Cutting a benzenoid C₃₄H₂₀ hydrocarbon of eight rings into fragments: lower bounds in the Hubbard model

The molecule is C₃₄H₂₀, with the SMILES c1ccc2c(c1)ccc1cc3c(ccc4c5cc6ccc7ccccc7c6cc5ccc34)cc12. Its 34 carbons, numbered in that order, have one π orbital each, and the 41 bonds are 1–2–3–4–5–6, 7–8–…–32, 33–34, 1–6, 4–34, 5–7, 9–34, 11–32, 12–33, 15–32, 16–29, 18–27 and 21–26. The Hamiltonian is H = −t Σ hᵢⱼ + U Σ nᵢ↑nᵢ↓, where hᵢⱼ = Σσ (c†ᵢσ cⱼσ + h.c.) hops along a bond. Here t = 1 and U = 2, so energies are in units of t.

We bound E₀, the lowest energy of this finite lattice model with 34 π electrons, using interacting pieces of at most six atoms.

Bounds are rounded outwards (lower ones down, upper ones up), unless marked “about”. Gaps and percentages come from the printed numbers.

From above, the best determinant found gives −31.049 and a matrix-product state of bond dimension 300 gives E₀ ≤ −33.195, with a hopping energy of −45.9. For a lower bound, put xᵢ = nᵢ − 1 and qᵢ = xᵢ²/2. Since Σxᵢ = 0, the on-site terms equal 2Σqᵢ. If H is cut into pieces, E₀ is at least the sum of their lowest eigenvalues, each taken over all electron numbers N and spins S (Anderson's bound).

Start with the hexagons. Each term is shared equally among those of the eight pieces that contain it. Like pieces share a row.

piece | how many | N, S | energy ≥
−(h₁₂ + h₁₆ + h₂₃ + h₃₄ + h₅₆) − (1/2)h₄₅ + 2(q₁ + q₂ + q₃ + q₆) + q₄ + q₅ | 2 | 6, 0 | −5.221
−(1/2)(h₄₅ + h₉,₃₄) − (h₄,₃₄ + h₅₇ + h₇₈ + h₈₉) + q₄ + q₅ + q₉ + q₃₄ + 2(q₇ + q₈) | 4 | 6, 0 | −5.132
−(h₉,₁₀ + h₁₀,₁₁ + h₁₂,₃₃ + h₃₃,₃₄) − (1/2)(h₉,₃₄ + h₁₁,₁₂) + q₉ + q₁₁ + q₁₂ + q₃₄ + 2(q₁₀ + q₃₃) | 2 | 6, 0 | −4.964

So E₀ ≥ −2×5.221 − 4×5.132 − 2×4.964 = −40.898. The pieces' ground states disagree: ⟨h₉,₃₄⟩ is 0.76 in {4, 5, 7, 8, 9, 34} but 1.13 in {9, 10, 11, 12, 33, 34} (the symmetry-averaged trial state has 1.00), and ⟨q₁₅⟩ is 0.190 in {11, 12, 13, 14, 15, 32} but 0.202 in {15, 16, 29, 30, 31, 32} (the trial state has 0.196). Moving a little of a term to the piece where it contributes the higher energy raises the sum.

The next table tunes the shares, then adds a free-electron piece that spans the whole graph (its minimum is −Σ|one-electron levels|), and then lets overlapping pieces trade terms Sᵢ·Sⱼ, xᵢxⱼ and longer hops that cancel in the sum.

pieces | how many | atoms in each | equal | tuned | free piece | trades | gap/hopping energy | seconds
bonds | 41 | 2 | −66.78 | −66.75 | −44.03 | −44.03 | 24% | 1.8
stars (an atom and its neighbours) | 34 | 3–4 | −41.06 | −37.87 | −37.60 | −37.54 | 9.5% | 1.7
connected triples | 62 | 3 | −45.83 | −43.46 | −39.44 | −39.32 | 13% | 6.7
hexagons | 8 | 6 | −40.90 | −40.67 | −37.62 | −37.29 | 8.9% | 5.4
connected sets of four | 108 | 4 | −46.21 | −37.64 | −37.34 | −36.07 | 6.3% | 43
bonds with all their neighbours | 41 | 4–6 | −41.18 | −37.25 | −36.95 | −34.80 | 3.5% | 48

For the bonds with all their neighbours, the three steps remove 49%, 4% and 27% of the equal shares' gap. The connected sets of four end above the hexagons, although the latter have up to six atoms. Without the free piece, the tuned bonds do worse than simply dropping U, which gives about −48.05.

Here is a whole certificate on the hexagons, with the shares from the column “free piece” rounded. Copies are images under the twofold symmetry of H. A piece's slack is its mean in the symmetry-averaged trial state less its bound.

piece | copies | N, S | energy ≥ | slack
−(h₁₂ + h₁₆) − 0.9h₂₃ − 0.5(h₃₄ + h₅₆) − 0.2h₄₅ + 2(q₁ + q₂ + q₃ + q₆) + 1.5q₄ + q₅ | 2 | 6, 0 | −3.351 | 0.246
−0.2(h₄₅ + h₉,₃₄) − 0.1h₄,₃₄ − 0.5(h₅₇ + h₈₉) − 0.8h₇₈ + 0.5(q₄ + q₃₄) + q₅ + 2(q₇ + q₈) + 1.2q₉ | 2 | 6, 0 | −1.676 | 0.394
−0.5(h₉,₁₀ + h₁₀,₁₁ + h₁₂,₃₃ + h₃₃,₃₄) − 0.2(h₉,₃₄ + h₁₁,₁₂) + 0.8q₉ + 2(q₁₀ + q₃₃) + 1.4q₁₁ + 0.9q₁₂ + 1.5q₃₄ | 2 | 6, 0 | −1.660 | 0.536
−0.2(h₁₁,₁₂ + h₁₅,₃₂) − 0.1h₁₁,₃₂ − 0.5(h₁₂,₁₃ + h₁₄,₁₅) − 0.8h₁₃,₁₄ + 0.6q₁₁ + 1.1q₁₂ + 2(q₁₃ + q₁₄) + 1.6q₁₅ + 0.4q₃₂ | 2 | 6, 0 | −1.618 | 0.405
−0.1(h₂₃ + h₂₄,₂₅) − 0.5(h₃₄ + h₅₆ + h₅₇ + h₈₉ + h₉,₁₀ + h₁₀,₁₁ + h₁₂,₁₃ + h₁₂,₃₃ + h₁₄,₁₅ + h₁₆,₁₇ + h₁₇,₁₈ + h₁₈,₁₉ + h₂₀,₂₁ + h₂₁,₂₂ + h₂₅,₂₆ + h₂₇,₂₈ + h₂₈,₂₉ + h₂₉,₃₀ + h₃₁,₃₂ + h₃₃,₃₄) − 0.6(h₄₅ + h₉,₃₄ + h₁₁,₁₂ + h₁₅,₃₂ + h₁₆,₂₉ + h₁₈,₂₇ + h₂₁,₂₆) − 0.9(h₄,₃₄ + h₁₁,₃₂ + h₁₅,₁₆ + h₂₆,₂₇) − 0.2(h₇₈ + h₁₃,₁₄ + h₁₉,₂₀ + h₃₀,₃₁) | 1 | free | −21.133 | 1.387

So E₀ ≥ −2×3.351 − 2×1.676 − 2×1.660 − 2×1.618 − 21.133 = −37.743. The slacks of all copies add up to 4.549, which is this certificate's gap up to rounding, and 30% of that lies in the free piece. The best entry in the table of all the cuts gives −34.80 ≤ E₀ ≤ −33.195.